How a potential on N1 polarizes the rest of 4-borylpyridine

4-Borylpyridine, C₅H₆BN, is the planar ring N–CH–CH–C(BH₂)–CH–CH, numbered 1 to 6 in that order, with B7 on C4. The ring atoms lie on a circle in the yz plane, with z pointing from its centre to N1 and numbers increasing from +z towards +y, and outside bonds are radial (120° angles within substituents). Its bonds, and their symmetric copies, are N1–C2 = 1.33, C2–C3 = 1.40, C3–C4 = 1.41, C4–B7 = 1.55, C–H = 1.09 and B–H = 1.19 Å. Ĥ is the Coulomb Hamiltonian of 6 π electrons (42 more are frozen) in 7 orbitals: π₁² π₂² π₃² of Hartree–Fock (RHF) in cc-pVDZ, and the 4 virtual π combinations closest to the STO-3G space. Its rounded integrals define a finite-basis problem, not the continuum one. Energies are in Eh, with totals counted from E(RHF) = −271.967 Eh. The Fock levels are π₁ −0.541 (28% on N1), π₂ −0.385 (37% on C4), π₃ −0.348, π₄ 0.133 (47% on B7), π₅ 0.224, π₆ 0.291 (41% on B7) and π₇ 0.461 (24% on C4). Percentages are uncertified weights of orbitals on atoms and, below, of vectors in excitations i → a of the RHF determinant (only the largest are listed).

ψ is the lowest of 260 ¹A₁ states (in C₂v), with energy E₀. Let O_b be the number of π electrons on atom b, in Löwdin-orthogonalized projections of the valence STO-3G functions. Adding −εO_a to Ĥ, where a is N1, changes ⟨O_b⟩ by εR_b to first order. Bound R_b, first when b is C4. Bounds are rounded outwards. Widths are taken from the printed bounds; other table entries, intermediate steps and diagnostics use unrounded values.

As an exception, the self-response's ratio to the uncoupled one comes from the printed numbers. Its range is rounded outwards.

R_b = 2⟨f|K⁻¹|g⟩, where K = Ĥ − E₀, and f and g are the parts of O_aψ and O_bψ orthogonal to ψ. An untimed diagonalization, then verified, supplies ψ and the gap in K ⪰ Δ for each symmetry in which f has a part:
symmetry | states | lowest state | Δ | f consists of | ‖f‖ | ‖g‖ | ⟨f, g⟩
¹A₁ | 259 | 85% π₂ → π₄ | 0.335 | 21% π₁ → π₆ and 19% π₂ → π₆ | 0.5927 | 0.6204 | −0.0221

For any x and y, with residuals r = f − Kx and s = g − Ky, J = ⟨f, y⟩ + ⟨x, s⟩ is off by ⟨r|K⁻¹|s⟩. As ‖2K⁻¹ − 1/Δ‖ ≤ 1/Δ, R_b lies in 2J + (⟨r, s⟩ ± ‖r‖‖s‖)/Δ (Barnsley–Robinson). With x = y = 0 this is (−0.02215 ± 0.5927×0.6204)/0.335 ≈ [−1.17, 1.04]. Taking x = f/ω, with f's mean excitation energy ω = 0.553, and y likewise, gives −0.1631 + (−0.008380 ± 0.1324×0.1402)/0.335 ≈ [−0.25, −0.13]. Later rows make J stationary in larger spaces: the span of O_cψ over all atoms c, or excitations of the determinant. Widths are relative to the uncertified R_b = −0.202.
x and y | dimension | ms | 2J | centre shift | ± | R_b | relative width | R_a
x = y = 0 | 0 | 0.8 | 0 | −0.066 | 1.098 | [−1.17, 1.04] | 1090% | [0.00, 2.10]
x ∝ f, y ∝ g | 1 | 1 | −0.163 | −0.025 | 0.055 | [−0.25, −0.13] | 59% | [1.26, 1.38]
span of all O_cψ | 4 | 1 | −0.172 | −0.027 | 0.05 | [−0.25, −0.14] | 54% | [1.282, 1.378]
singles | 7 | 1 | −0.18 | −0.035 | 0.368 | [−0.59, 0.16] | 371% | [1.14, 1.81]
up to doubles | 50 | 2 | −0.191 | −0.016 | 0.265 | [−0.48, 0.06] | 267% | [1.21, 1.69]
up to triples | 133 | 2 | −0.2008 | −0.0028 | 0.0182 | [−0.222, −0.185] | 18% | [1.329, 1.357]
up to quadruples | 221 | 2 | −0.202 | 0.0006 | 0.0068 | [−0.209, −0.194] | 7.4% | [1.332, 1.344]
up to quintuples | 252 | 3 | −0.201812 | 0.00002 | 0.000086 | [−0.20188, −0.20170] | 0.089% | [1.334549, 1.334615]

The 4 vectors made from the correlated ψ give an interval 4.9 times narrower than the 50 excitations of the determinant.

For all atoms, beside the uncertified sum over uncoupled RHF orbitals:
b | bonds from N1 | ⟨f, g⟩ | uncoupled | x ∝ f, y ∝ g | span of all O_cψ | up to quintuples | first of all the trial spaces to fix the sign
N1 | 0 | 0.3512 | 1.390 | [1.26, 1.38] | [1.282, 1.378] | [1.334549, 1.334615] | x ∝ f, y ∝ g
C2, C6 | 1 | −0.1683 | −0.561 | [−0.667, −0.570] | [−0.661, −0.574] | [−0.623622, −0.623590] | x ∝ f, y ∝ g
C3, C5 | 2 | 0.0073 | 0.024 | [0.03, 0.14] | [0.045, 0.135] | [0.095881, 0.095951] | x ∝ f, y ∝ g
C4 | 3 | −0.0221 | −0.245 | [−0.25, −0.13] | [−0.25, −0.14] | [−0.20188, −0.20170] | x ∝ f, y ∝ g
B7 | 4 | −0.0071 | −0.069 | [−0.099, −0.036] | [−0.094, −0.058] | [−0.07752, −0.07730] | x ∝ f, y ∝ g

Alternation of the sign with the number of bonds provably fails at B7. By the best bounds on R_a, the self-response is 0.96 to 0.97 times the uncoupled one.